Which occupied and virtual blocks of T1 and T2 matter: 10 electrons in 7 orbitals of [CH₂=CH···H···OCH₃]⁻ with H1 1.78 Å from C2 and 1.01 Å from O

The reacting complex [CH₂=CH···H···OCH₃]⁻, with H1 1.78 Å from C2 and 1.01 Å from O, in a straight line. Bond lengths in Å: C2–C3 1.32. We keep 10 electrons in 7 localized RHF/6-31G orbitals, and freeze the other 24. Filled in the mean field: 1 = sp(O), 2 = sp(C2), 3 = π(C2–C3), 4 = σ(H1–O), 5 = p(O). Empty: 6 = π*(C2–C3), 7 = σ*(H1–O).

H = Σ h_pq E_pq + ½ Σ (pq|rs)(E_pq E_rs − δ_qr E_ps), where E_pq = a_p†a_q + b_p†b_q, and a and b annihilate up and down electrons. Our bounds are for this finite model, defined by these rounded integrals, with h_pq = h_qp, (pq|rs) = (qp|rs) = (rs|pq) and all others zero. Repulsion integrals under 4 were replaced by their mean field. All energies are in millihartree.
h11 = −4593, h22 = −2940, h33 = −2241, h44 = −4961, h55 = −4361, h66 = −2144, h77 = −3371, h12 = 2, h14 = −307, h17 = 86, h24 = −15, h27 = −249, h35 = −5, h36 = −296, h47 = 506, h56 = 45
(11|11) = 881, (11|22) = 218, (11|33) = 149, (11|44) = 598, (11|55) = 699, (11|66) = 159, (11|77) = 468, (22|22) = 590, (22|33) = 354, (22|44) = 304, (22|55) = 234, (22|66) = 436, (22|77) = 405, (33|33) = 447, (33|44) = 183, (33|55) = 156, (33|66) = 451, (33|77) = 235, (44|44) = 865, (44|55) = 663, (44|66) = 201, (44|77) = 669, (55|55) = 748, (55|66) = 168, (55|77) = 498, (66|66) = 509, (66|77) = 272, (77|77) = 653
(14|14) = 32, (15|15) = 89, (17|17) = 27, (23|23) = 18, (24|24) = 9, (26|26) = 38, (27|27) = 65, (36|36) = 128, (45|45) = 68, (47|47) = 157, (57|57) = 19, (67|67) = 6
(11|12) = 18, (11|14) = 25, (11|17) = 20, (11|24) = −23, (11|27) = 65, (11|36) = 17, (11|47) = −152, (11|56) = −10, (22|12) = −11, (22|17) = −21, (22|24) = 8, (22|27) = −75, (22|36) = 106, (22|47) = 60, (33|12) = −4, (33|17) = −8, (33|27) = −54, (33|36) = −28, (33|47) = 26, (44|12) = −4, (44|14) = 28, (44|17) = −41, (44|24) = −10, (44|27) = 100, (44|36) = 30, (44|47) = −108, (44|56) = −7, (55|12) = 8, (55|14) = 29, (55|24) = −23, (55|27) = 70, (55|36) = 21, (55|47) = −152, (55|56) = −10, (66|12) = −5, (66|17) = −10, (66|27) = −78, (66|36) = 30, (66|47) = 32, (77|12) = −9, (77|14) = 8, (77|17) = −41, (77|24) = 15, (77|27) = 70, (77|36) = 53, (77|47) = 18
(12|17) = 6, (12|47) = −8, (14|17) = −21, (14|47) = −20, (15|45) = 44, (15|57) = −15, (17|24) = −4, (17|27) = −7, (17|47) = −11, (23|26) = 25, (23|37) = −6, (23|67) = −9, (24|27) = 9, (24|47) = 33, (25|45) = −4, (25|57) = 4, (26|37) = −8, (26|67) = −14, (27|36) = −27, (36|47) = 10, (37|67) = 4, (45|57) = −29, (47|56) = 4

We want the energy E of the lowest singlet to within 0.07, using only some blocks of the three-index conditions. A block takes each factor from one class of the mean field's orbitals: occupied (o), {1,2,3,4,5}; virtual (v), {6,7}. The variational 2-RDM (two-electron reduced density matrix) lower bound, or bootstrap, is a semidefinite program. Its unknowns are the one- and two-body moments (expectation values), and it minimizes ⟨H⟩ under conditions that the true state meets. The moments that it finds, the minimizer, need not be those of any state. They can be taken real, and averaged over spin rotations and the changes of orbitals' signs that leave H unchanged. We start with the sum rules ⟨N⟩ = 10, ⟨E_pq N⟩ = 10⟨E_pq⟩ and ⟨S²⟩ = 0, and with ⟨O†O⟩ ≥ 0 for every O that removes two electrons (the P condition), adds two (Q) or moves one (G). At each step we try further conditions, shortlist them, and from that list keep the cheapest that meets the target, or else the cheapest that gains at least half as much as the best. A new block can be a matrix of its own, or share one with other blocks, which adds the entries between them. If it joins the last matrix that we kept, we count only the rise in cost.

For orbital 1, say, α1 = a1†a1, β1 = b1†b1, α1′ = 1 − α1, n1 = E11, m1 = 2 − n1, S1 is its spin, and z1 and d1 project on zero and double occupation. A configuration lists the number of electrons in each orbital. The upper bound comes from a trial state, here the lowest singlet eigenvector, at −20901.003. Its main configurations, with their weights rounded down, are 2222200 95.9%, 2202220 2.9%, 2220202 0.44%, 2022220 0.17%, 2112211 0.14%, 2022202 0.11%. Numbers are computed in floating point unless they are called proved. Proved bounds are rounded outwards. Unproved energies and gains can be off by 1 in their last digit, as we round them so that they add up. Working uses the printed numbers, an expectation value given without working uses the unrounded moments, and a 0 may be a small number rounded.

Step 1. P, Q and G give −20902.973, which leaves a gap of 1.970. We show a few of the moments, rounded, in units of 10⁻⁴. We mostly pick ones that differ a lot from the trial state's, or that a test below depends on.
moment | meaning | trial state | minimizer
m2m3 | holes in sp(C2) times holes in π(C2–C3) | 18 | 48
m2m4 | holes in sp(C2) times holes in σ(H1–O) | 1 | 77
m2n7 | holes in sp(C2) times electrons in σ*(H1–O) | 66 | 166
n6n7 | electrons in π*(C2–C3) times electrons in σ*(H1–O) | 26 | 148
E32² | a pair from sp(C2) to π(C2–C3) | 147 | 173
E72² | a pair from sp(C2) to σ*(H1–O) | −690 | −862
E72E63 | electrons from sp(C2) to σ*(H1–O) and from π(C2–C3) to π*(C2–C3) | 634 | 807
Against the trial state, the minimizer changes the terms of H that move no electrons by +2.85. Among the others, it saves most on moving a pair from sp(C2) to σ*(H1–O) (−1.12), then two electrons from sp(C2) and π(C2–C3) to π*(C2–C3) and σ*(H1–O) (−0.94), then an electron from sp(C2) to σ*(H1–O) (−0.82).
With K = n6 + n7 electrons excited, ⟨K(K − 1)⟩/⟨K⟩ would be 1 for double excitations alone. It is 1.01 in the trial state and 1.29 in the minimizer, whose excitations come in larger bunches.

To find the numbered tests, we scan thousands of simple three-index inequalities at the minimizer, and pick a few that it breaks, favouring short ones with a large estimated gain.

Erdahl's T2 condition is ⟨O†O + OO†⟩ ≥ 0 for any sum O of products of a creator followed by two annihilators. The three-body terms cancel.
(1) This tests the amplitude for moving a pair from sp(C2) to π(C2–C3) with the T2 operators u = b2†a3b4, v = a4†a2a3 and w = b3†a2b4, writing (u,v) for ⟨u†v + vu†⟩.
(u,u) = ⟨β2′α3β4 + β2α3′β4′⟩ = ⟨½ m2 − ¼ m2m3 − ¼ m2m4 + ¼ m3m4 + ⅓ S2·S3 − ⅓ S2·S4 − ⅓ S3·S4⟩ = ½(104) − ¼(48) − ¼(77) + ¼(10) + ⅓(−11) − ⅓(3) − ⅓(−3) ≈ 19.6
(v,v) = ⟨α2α3α4′ + α2′α3′α4⟩ = ⟨½ m4 + ¼ m2m3 − ¼ m2m4 − ¼ m3m4 + ⅓ S2·S3 − ⅓ S2·S4 − ⅓ S3·S4⟩ = ½(110) + ¼(48) − ¼(77) − ¼(10) + ⅓(−11) − ⅓(3) − ⅓(−3) ≈ 42
(w,w) = ⟨α2β3′β4 + α2′β3β4′⟩ = ⟨½ m3 − ¼ m2m3 + ¼ m2m4 − ¼ m3m4 + ⅓ S2·S3 − ⅓ S2·S4 − ⅓ S3·S4⟩ = ½(636) − ¼(48) + ¼(77) − ¼(10) + ⅓(−11) − ⅓(3) − ⅓(−3) ≈ 319
(u,v) = ⟨−a4†b4†b2a2⟩ = ⟨−½ E42²⟩ = −½(56) = −28
(u,w) = ⟨−a3†b3†b2a2⟩ = ⟨−½ E32²⟩ = −½(173) = −86.5
(v,w) = ⟨a4†b4†b3a3⟩ = ⟨½ E43²⟩ = ½(−26) = −13
For O = 4u + 2v + w, (O,O) = 16(19.6) + 4(42) + 319 + 16(−28) + 8(−86.5) + 4(−13) ≈ −391, which is impossible. The trial state gives 68.

(2) This tests the amplitude for moving a pair from sp(C2) to π(C2–C3) with the T2 operators u = E37a2, v = E23a7 and w = E27a3.
(u,u) = ⟨m2 − ½ m2m3 − ½ m2n7 + ½ m3n7 − 2 S3·S7⟩ = 104 − ½(48) − ½(166) + ½(53) − 2(8) = 7.5
(v,v) = ⟨m3 − ½ m2m3 + ½ m2n7 − ½ m3n7 − 2 S2·S3⟩ = 636 − ½(48) + ½(166) − ½(53) − 2(−11) = 690.5
(w,w) = ⟨m3 − ½ m2m3 + ½ m2n7 − ½ m3n7 − 2 S2·S7⟩ = 636 − ½(48) + ½(166) − ½(53) − 2(−5) = 678.5
(u,v) = ⟨−½ E32²⟩ = −½(173) = −86.5
(u,w) = ⟨−½ E32²⟩ = −½(173) = −86.5
(v,w) = ⟨−½ m3 + ¼ m2m3 − ¼ m2n7 + ¼ m3n7 + S2·S3 + S2·S7 − S3·S7⟩ = −½(636) + ¼(48) − ¼(166) + ¼(53) + (−11) + (−5) − 8 ≈ −358
For O = 4u + v + w, (O,O) = 16(7.5) + 690.5 + 678.5 + 8(−86.5) + 8(−86.5) + 2(−358) = −611, which is impossible. The trial state gives 97.

T1 is like T2, but for products of three annihilators.
A condition's cost is its number of Lagrange multipliers: one for an equation or inequality, and r(r + 1)/2 for each spin block with r rows, which makes 3724 for P, Q and G. Its least eigenvalue is that of its matrix at the current minimizer, in the moments' units, with a row for each distinct product of operators. Its gain is the rise in the bound when we add it and solve again.
condition | cost | least eigenvalue | gain
T1 on ooo | 875 | 9590 | 0.000
T1 on oov | 1485 | −15 | 0.420
T1 on ovv | 225 | −4.7 | 0.030
T1 on vvv | 3 | 9623 | 0.000
T2 on o†oo | 9150 | −22 | 0.619
T2 on o†ov | 6325 | −22 | 0.652
T2 on o†vv | 225 | 9602 | 0.000
T2 on v†oo | 1485 | 9588 | 0.000
T2 on v†ov | 1030 | −12 | 0.261
T2 on v†vv | 39 | −0.86 | 0.006
We keep T1 on oov, and the gap falls to 1.550.

Step 2.
moment | meaning | trial state | minimizer
m2m3 | holes in sp(C2) times holes in π(C2–C3) | 18 | 48
m2n6 | holes in sp(C2) times electrons in π*(C2–C3) | 92 | 146
m2n7 | holes in sp(C2) times electrons in σ*(H1–O) | 66 | 124
n6n7 | electrons in π*(C2–C3) times electrons in σ*(H1–O) | 26 | 110
E72E63 | electrons from sp(C2) to σ*(H1–O) and from π(C2–C3) to π*(C2–C3) | 634 | 782
⟨K(K − 1)⟩/⟨K⟩ is 1.19, against 1.01 in the trial state.

(3) This tests the amplitude for moving a pair from sp(C2) to π(C2–C3) with the T2 operators u = b3†a2b7, v = b2†a3b7 and w = a3†a2a7.
(u,u) = ⟨α2β3′β7 + α2′β3β7′⟩ = ⟨½ m2 − ¼ m2m3 − ¼ m2n7 + ¼ m3n7 + ⅓ S2·S3 − ⅓ S2·S7 − ⅓ S3·S7⟩ = ½(94) − ¼(48) − ¼(124) + ¼(53) + ⅓(−13) − ⅓(−8) − ⅓(10) = 12.25
(v,v) = ⟨β2′α3β7 + β2α3′β7′⟩ = ⟨½ m3 − ¼ m2m3 + ¼ m2n7 − ¼ m3n7 + ⅓ S2·S3 − ⅓ S2·S7 − ⅓ S3·S7⟩ = ½(635) − ¼(48) + ¼(124) − ¼(53) + ⅓(−13) − ⅓(−8) − ⅓(10) ≈ 318
(w,w) = ⟨α2α3′α7 + α2′α3α7′⟩ = ⟨½ m2 − ¼ m2m3 − ¼ m2n7 + ¼ m3n7 − ⅓ S2·S3 + ⅓ S2·S7 − ⅓ S3·S7⟩ = ½(94) − ¼(48) − ¼(124) + ¼(53) − ⅓(−13) + ⅓(−8) − ⅓(10) ≈ 15.6
(u,v) = ⟨−a3†b3†b2a2⟩ = ⟨−½ E32²⟩ = −½(163) = −81.5
(u,w) = ⟨a3†b7†b3a7⟩ = ⟨−⅔ S3·S7⟩ = −⅔(10) ≈ −6.7
(v,w) = 0
For O = 4u + v + w, (O,O) = 16(12.25) + 318 + 15.6 + 8(−81.5) + 8(−6.7) + 2(0) = −176, which is impossible. The trial state gives 94.

(4) This tests the amplitude for moving a pair from sp(C2) to σ(H1–O) with the T2 operators u = E42a6, v = E24a6 and w = E43a7.
(u,u) = ⟨m2 − ½ m2m4 − ½ m2n6 + ½ m4n6 − 2 S2·S4⟩ = 94 − ½(38) − ½(146) + ½(44) − 2(2) = 20
(v,v) = ⟨m4 − ½ m2m4 + ½ m2n6 − ½ m4n6 − 2 S2·S4⟩ = 107 − ½(38) + ½(146) − ½(44) − 2(2) = 135
(w,w) = ⟨m3 − ½ m3m4 − ½ m3n7 + ½ m4n7 − 2 S3·S4⟩ = 635 − ½(6) − ½(53) + ½(211) − 2(−3) = 717
(u,v) = ⟨E42²⟩ = 55
(u,w) = ⟨½ E32E76⟩ = ½(171) = 85.5
(v,w) = 0
For O = 8u − 3v − w, (O,O) = 64(20) + 9(135) + 717 − 48(55) − 16(85.5) + 6(0) = −796, which is impossible. The trial state gives 921.

From here on we list a block on its own only if its least eigenvalue is negative, and among the six lowest for single blocks. We try only a few shared matrices: up to five that add a block to the last matrix that we kept and, from step 3, up to two that pair new blocks of the other type, T1 or T2. Where there are more to choose from, we compare their least eigenvalues, and favour low ones. We solve with 12 conditions, and list 8.
condition | cost | least eigenvalue | gain
T1 on ovv | 225 | −0.20 | 0.000
T2 on o†oo | 9150 | −14 | 0.275
T2 on o†ov | 6325 | −16 | 0.337
T2 on v†ov | 1030 | −8.6 | 0.050
T2 on v†vv | 39 | −0.23 | 0.000
T1 on oov and ooo in one matrix | 3075 | −1.4 | 0.044
T1 on oov and ovv in one matrix | 1325 | −9.7 | 0.158
T1 on oov and vvv in one matrix | 103 | −1.4 | 0.053
We keep T2 on o†ov, and the gap falls to 1.213.

Step 3.
moment | meaning | trial state | minimizer
m2n6 | holes in sp(C2) times electrons in π*(C2–C3) | 92 | 149
m4n6 | holes in σ(H1–O) times electrons in π*(C2–C3) | 8 | 80
n6n7 | electrons in π*(C2–C3) times electrons in σ*(H1–O) | 26 | 143
E72 | an electron from sp(C2) to σ*(H1–O) | 120 | 198
E72n7 | an electron from sp(C2) to σ*(H1–O), times electrons in σ*(H1–O) | −6 | −19
⟨K(K − 1)⟩/⟨K⟩ is 1.28, against 1.01 in the trial state.

(5) This tests the amplitude for moving an electron from sp(C2) to σ*(H1–O) with the T2 operators u = b2†a2a7, v = b7†a2a7 and w = b3†a3a7.
(u,u) = ⟨α2β2′α7 + α2′β2α7′⟩ = ⟨½ m2 − z2 + ⅔ S2·S7⟩ = ½(95) − 37 + ⅔(−8) ≈ 5.2
(v,v) = ⟨α2α7β7′ + α2′α7′β7⟩ = ⟨½ n7 − d7 + ⅔ S2·S7⟩ = ½(159) − 71 + ⅔(−8) ≈ 3.2
(w,w) = ⟨α3β3′α7 + α3′β3α7′⟩ = ⟨½ m3 − z3 + ⅔ S3·S7⟩ = ½(640) − 305 + ⅔(5) ≈ 18.3
(u,v) = ⟨b7†b2α2′ − b7†b2α7⟩ = ⟨−½ E72n7 + ½ E72m2⟩ = −½(−19) + ½(−10) = 4.5
(u,w) = ⟨−a2†b3†b2a3⟩ = ⟨⅔ S2·S3⟩ = ⅔(−12) = −8
(v,w) = ⟨−a3†b7†b3a2⟩ = ⟨⅙ E72m3 − ⅓ E73E32⟩ = ⅙(80) − ⅓(23) ≈ 5.7
For O = 2u − 2v + w, (O,O) = 4(5.2) + 4(3.2) + 18.3 − 8(4.5) + 4(−8) − 4(5.7) ≈ −39, which is impossible. The trial state gives 9.9.

(6) This tests the amplitude for moving an electron from sp(C2) to σ*(H1–O) with the T1 operators u = b2a3a6, v = a2b3a6 and w = a3a6b7.
(u,u) = ⟨β2α3α6 + β2′α3′α6′⟩ = ⟨½ n6 + ¼ m2m3 − ¼ m2n6 − ¼ m3n6 − ⅓ S2·S3 − ⅓ S2·S6 + ⅓ S3·S6⟩ = 6
(v,v) = ⟨α2β3α6 + α2′β3′α6′⟩ = ⟨½ n6 + ¼ m2m3 − ¼ m2n6 − ¼ m3n6 − ⅓ S2·S3 + ⅓ S2·S6 − ⅓ S3·S6⟩ = 18
(w,w) = ⟨α3α6β7 + α3′α6′β7′⟩ = ⟨½ m3 − ¼ m3n6 − ¼ m3n7 + ¼ n6n7 + ⅓ S3·S6 − ⅓ S3·S7 − ⅓ S6·S7⟩ = 16
(u,v) = ⟨−a2†b3†b2a3⟩ = ⟨⅔ S2·S3⟩ = −8
(u,w) = ⟨−b7†b2α3′ + b7†b2α6⟩ = ⟨−⅓ E72m3 + ⅓ E72n6 + ⅙ E73E32 + ⅙ E62E76⟩ = 7
(v,w) = ⟨−a3†b7†b3a2⟩ = ⟨⅙ E72m3 − ⅓ E73E32⟩ = 6
For O = 2u + v − w, (O,O) = 4(6) + 18 + 16 + 4(−8) − 4(7) − 2(6) = −14, which is impossible. The trial state gives 3.3.

We solve with 15 conditions, and list 9.
condition | cost | least eigenvalue | gain
T2 on o†oo | 9150 | −4.3 | 0.100
T2 on v†ov | 1030 | −0.81 | 0.003
T2 on o†ov and o†oo in one matrix | 24150 | −7.3 | 0.316
T2 on o†ov and o†vv in one matrix | 2475 | −1.3 | 0.060
T2 on o†ov and v†oo in one matrix | 7485 | −8.7 | 0.361
T2 on o†ov and v†ov in one matrix | 6030 | −11 | 0.375
T2 on o†ov and v†vv in one matrix | 939 | −2.9 | 0.047
T1 on ooo and ovv in one matrix | 1950 | −12 | 0.269
T1 on ovv and vvv in one matrix | 268 | 9.0 | 0.000
The last addition has cut the gain of T2 on v†ov from 0.050 to 0.003. We keep T1 on ooo and ovv in one matrix, and the gap falls to 0.944.

Step 4.
moment | meaning | trial state | minimizer
m4n6 | holes in σ(H1–O) times electrons in π*(C2–C3) | 8 | 63
n6n7 | electrons in π*(C2–C3) times electrons in σ*(H1–O) | 26 | 110
E72 | an electron from sp(C2) to σ*(H1–O) | 120 | 177
E72m3 | an electron from sp(C2) to σ*(H1–O), times holes in π(C2–C3) | 48 | 94
E72n7 | an electron from sp(C2) to σ*(H1–O), times electrons in σ*(H1–O) | −6 | −19
Against the trial state, the minimizer changes the terms of H that move no electrons by +2.19. Among the others, it saves most on moving an electron from sp(C2) to σ*(H1–O) (−0.80), then two electrons from sp(C2) and π(C2–C3) to π*(C2–C3) and σ*(H1–O) (−0.54), then a pair from sp(C2) to σ*(H1–O) (−0.44).
⟨K(K − 1)⟩/⟨K⟩ is 1.21, against 1.01 in the trial state.

(7) This tests the amplitude for moving an electron from sp(C2) to σ*(H1–O) with the T2 operators u = b2†a2a7, v = b7†a2a7 and w = b3†a3a7.
(u,u) = ⟨α2β2′α7 + α2′β2α7′⟩ = ⟨½ m2 − z2 + ⅔ S2·S7⟩ = ½(101) − 37 + ⅔(−9) = 7.5
(v,v) = ⟨α2α7β7′ + α2′α7′β7⟩ = ⟨½ n7 − d7 + ⅔ S2·S7⟩ = ½(154) − 69 + ⅔(−9) = 2
(w,w) = ⟨α3β3′α7 + α3′β3α7′⟩ = ⟨½ m3 − z3 + ⅔ S3·S7⟩ = ½(645) − 307 + ⅔(6) = 19.5
(u,v) = ⟨b7†b2α2′ − b7†b2α7⟩ = ⟨−½ E72n7 + ½ E72m2⟩ = −½(−19) + ½(−13) = 3
(u,w) = ⟨−a2†b3†b2a3⟩ = ⟨⅔ S2·S3⟩ = ⅔(−16) ≈ −10.7
(v,w) = ⟨−a3†b7†b3a2⟩ = ⟨⅙ E72m3 − ⅓ E73E32⟩ = ⅙(94) − ⅓(29) = 6
For O = 3u − 3v + 2w, (O,O) = 9(7.5) + 9(2) + 4(19.5) − 18(3) + 12(−10.7) − 12(6) ≈ −91, which is impossible. The trial state gives 25.

We solve with 9 conditions, and list 5.
condition | cost | least eigenvalue | gain
T2 on o†oo | 9150 | −2.8 | 0.027
T2 on v†ov | 1030 | −3.3 | 0.051
T1 on ooo, ovv and vvv in one matrix | 123 | −0.86 | 0.016
T2 on v†ov and v†vv in one matrix | 1429 | −13 | 0.170
T2 on o†oo and v†ov in one matrix | 16180 | −6.7 | 0.163
The last addition has raised the gain of T2 on v†ov from 0.003 to 0.051. We keep T2 on v†ov and v†vv in one matrix, and the gap falls to 0.774.

Step 5.
moment | meaning | trial state | minimizer
d6 | π*(C2–C3) doubly occupied | 320 | 335
m4n6 | holes in σ(H1–O) times electrons in π*(C2–C3) | 8 | 48
n6n7 | electrons in π*(C2–C3) times electrons in σ*(H1–O) | 26 | 86
E72 | an electron from sp(C2) to σ*(H1–O) | 120 | 175
E63m3 | an electron from π(C2–C3) to π*(C2–C3), times holes in π(C2–C3) | −79 | −85

(8) This tests the amplitude for moving an electron from π(C2–C3) to π*(C2–C3) with the T2 operators u = b2†a2a3, v = b3†a3a6 and w = b6†a3a6.
(u,u) = ⟨α2β2′α3 + α2′β2α3′⟩ = ⟨½ m2 − z2 + ⅔ S2·S3⟩ = ½(96) − 36 + ⅔(−12) = 4
(v,v) = ⟨α3β3′α6 + α3′β3α6′⟩ = ⟨½ m3 − z3 + ⅔ S3·S6⟩ = ½(642) − 305 + ⅔(−15) = 6
(w,w) = ⟨α3α6β6′ + α3′α6′β6⟩ = ⟨½ n6 − d6 + ⅔ S3·S6⟩ = ½(697) − 335 + ⅔(−15) = 3.5
(u,v) = ⟨a6†b2†b3a2⟩ = ⟨−⅙ E63m2 + ⅓ E62E23⟩ = −⅙(16) + ⅓(−3) ≈ −3.7
(u,w) = ⟨a2†b6†b2a6⟩ = ⟨−⅔ S2·S6⟩ = −⅔(3) = −2
(v,w) = ⟨b6†b3α3′ − b6†b3α6⟩ = ⟨−½ E63n6 + ½ E63m3⟩ = −½(−75) + ½(−85) = −5
For O = u + v + w, (O,O) = 4 + 6 + 3.5 + 2(−3.7) + 2(−2) + 2(−5) = −7.9, which is impossible. The trial state gives 1.3.

We solve with 7 conditions, and list 4.
condition | cost | least eigenvalue | gain
T2 on o†oo | 9150 | −0.37 | 0.001
T2 on v†ov, v†vv and o†oo in one matrix | 16250 | −4.5 | 0.134
T2 on v†ov, v†vv and o†vv in one matrix | 1295 | −6.0 | 0.161
T2 on v†ov, v†vv and v†oo in one matrix | 4325 | −5.6 | 0.146
We keep T2 on v†ov, v†vv and o†vv in one matrix, and the gap falls to 0.613.

Step 6. The unit is now 10⁻⁵.
moment | meaning | trial state | minimizer
m3n6 | holes in π(C2–C3) times electrons in π*(C2–C3) | 12299 | 12523
m4n6 | holes in σ(H1–O) times electrons in π*(C2–C3) | 78 | 348
n6n7 | electrons in π*(C2–C3) times electrons in σ*(H1–O) | 262 | 659
E72 | an electron from sp(C2) to σ*(H1–O) | 1197 | 1092
E72n6 | an electron from sp(C2) to σ*(H1–O), times electrons in π*(C2–C3) | 486 | 778

(9) This tests the amplitude for moving an electron from sp(C2) to σ*(H1–O) with the T1 operators u = a2a3b6, v = b2a3a6 and w = a3a6b7.
(u,u) = ⟨α2α3β6 + α2′α3′β6′⟩ = ⟨½ n6 + ¼ m2m3 − ¼ m2n6 − ¼ m3n6 + ⅓ S2·S3 − ⅓ S2·S6 − ⅓ S3·S6⟩ = 76
(v,v) = ⟨β2α3α6 + β2′α3′α6′⟩ = ⟨½ n6 + ¼ m2m3 − ¼ m2n6 − ¼ m3n6 − ⅓ S2·S3 − ⅓ S2·S6 + ⅓ S3·S6⟩ = 60
(w,w) = ⟨α3α6β7 + α3′α6′β7′⟩ = ⟨½ m3 − ¼ m3n6 − ¼ m3n7 + ¼ n6n7 + ⅓ S3·S6 − ⅓ S3·S7 − ⅓ S6·S7⟩ = 85
(u,v) = ⟨−a2†b6†b2a6⟩ = ⟨⅔ S2·S6⟩ = 23
(u,w) = ⟨−a6†b7†b6a2⟩ = ⟨−⅙ E72n6 − ⅓ E62E76⟩ = −51
(v,w) = ⟨−b7†b2α3′ + b7†b2α6⟩ = ⟨−⅓ E72m3 + ⅓ E72n6 + ⅙ E73E32 + ⅙ E62E76⟩ = 51
For O = u − v + w, (O,O) = 76 + 60 + 85 − 2(23) + 2(−51) − 2(51) = −29, which is impossible. The trial state gives 27.5.

We solve with 5 conditions, and list 3.
condition | cost | least eigenvalue | gain
T2 on o†oo | 9150 | −1.3 | 0.000
T2 on v†ov, v†vv, o†vv and o†oo in one matrix | 19000 | −23 | 0.174
T2 on v†ov, v†vv, o†vv and v†oo in one matrix | 5425 | −64 | 0.175
We keep T2 on v†ov, v†vv, o†vv and v†oo in one matrix, and the gap falls to 0.438.

Step 7. The unit is now 10⁻⁴.
moment | meaning | trial state | minimizer
m2 | holes in sp(C2) | 77 | 88
n6 | electrons in π*(C2–C3) | 665 | 682
m4n6 | holes in σ(H1–O) times electrons in π*(C2–C3) | 8 | 22
n6n7 | electrons in π*(C2–C3) times electrons in σ*(H1–O) | 26 | 50
E72E63 | electrons from sp(C2) to σ*(H1–O) and from π(C2–C3) to π*(C2–C3) | 634 | 684
Against the trial state, the minimizer changes the terms of H that move no electrons by +1.28. Among the others, it saves most on moving an electron from sp(C2) to σ*(H1–O) (−0.41), then two electrons from sp(C2) and π(C2–C3) to π*(C2–C3) and σ*(H1–O) (−0.25), then an electron from π(C2–C3) to π*(C2–C3) (−0.24).

We solve with 3 conditions, and list 2.
condition | cost | least eigenvalue | gain
T2 on o†oo | 9150 | −0.03 | 0.000
T2 on v†ov, v†vv, o†vv, v†oo and o†oo in one matrix | 26250 | −2.2 | 0.147
We keep T2 on v†ov, v†vv, o†vv, v†oo and o†oo in one matrix, and the gap falls to 0.291.

We stop here, at our limit of seven steps.

T2′ extends T2 by letting each of its two squares add its own single annihilators, on any of the same orbitals, to O.
These seven additions cost 44159, and fall short of the target. Leaving out each matrix in turn would lose 0.000, 0.000, 0.010 and 0.653. For comparison, P, Q and G would leave 0.684 with all of T1 at a cost of 6958, or 0.005 with all of T2′ at a cost of 74781.

For the conditions that we kept, the Lagrange multipliers write H as a constant plus terms with nonnegative expectation values (a sum-of-squares certificate, too long to print). Rounding them and the trial state, checking in exact arithmetic and rounding the result outwards proves −20901.294 ≤ E ≤ −20901.002.
Evaluating the certificate in the trial state shows where the remaining gap is, rounded so as to add up: 0.002 in P, 0.041 in Q, 0.134 in G, 0.016 in T1 on ooo and ovv in one matrix and 0.098 in T2 on v†ov, v†vv, o†vv, v†oo and o†oo in one matrix. The other conditions have under 0.001 each.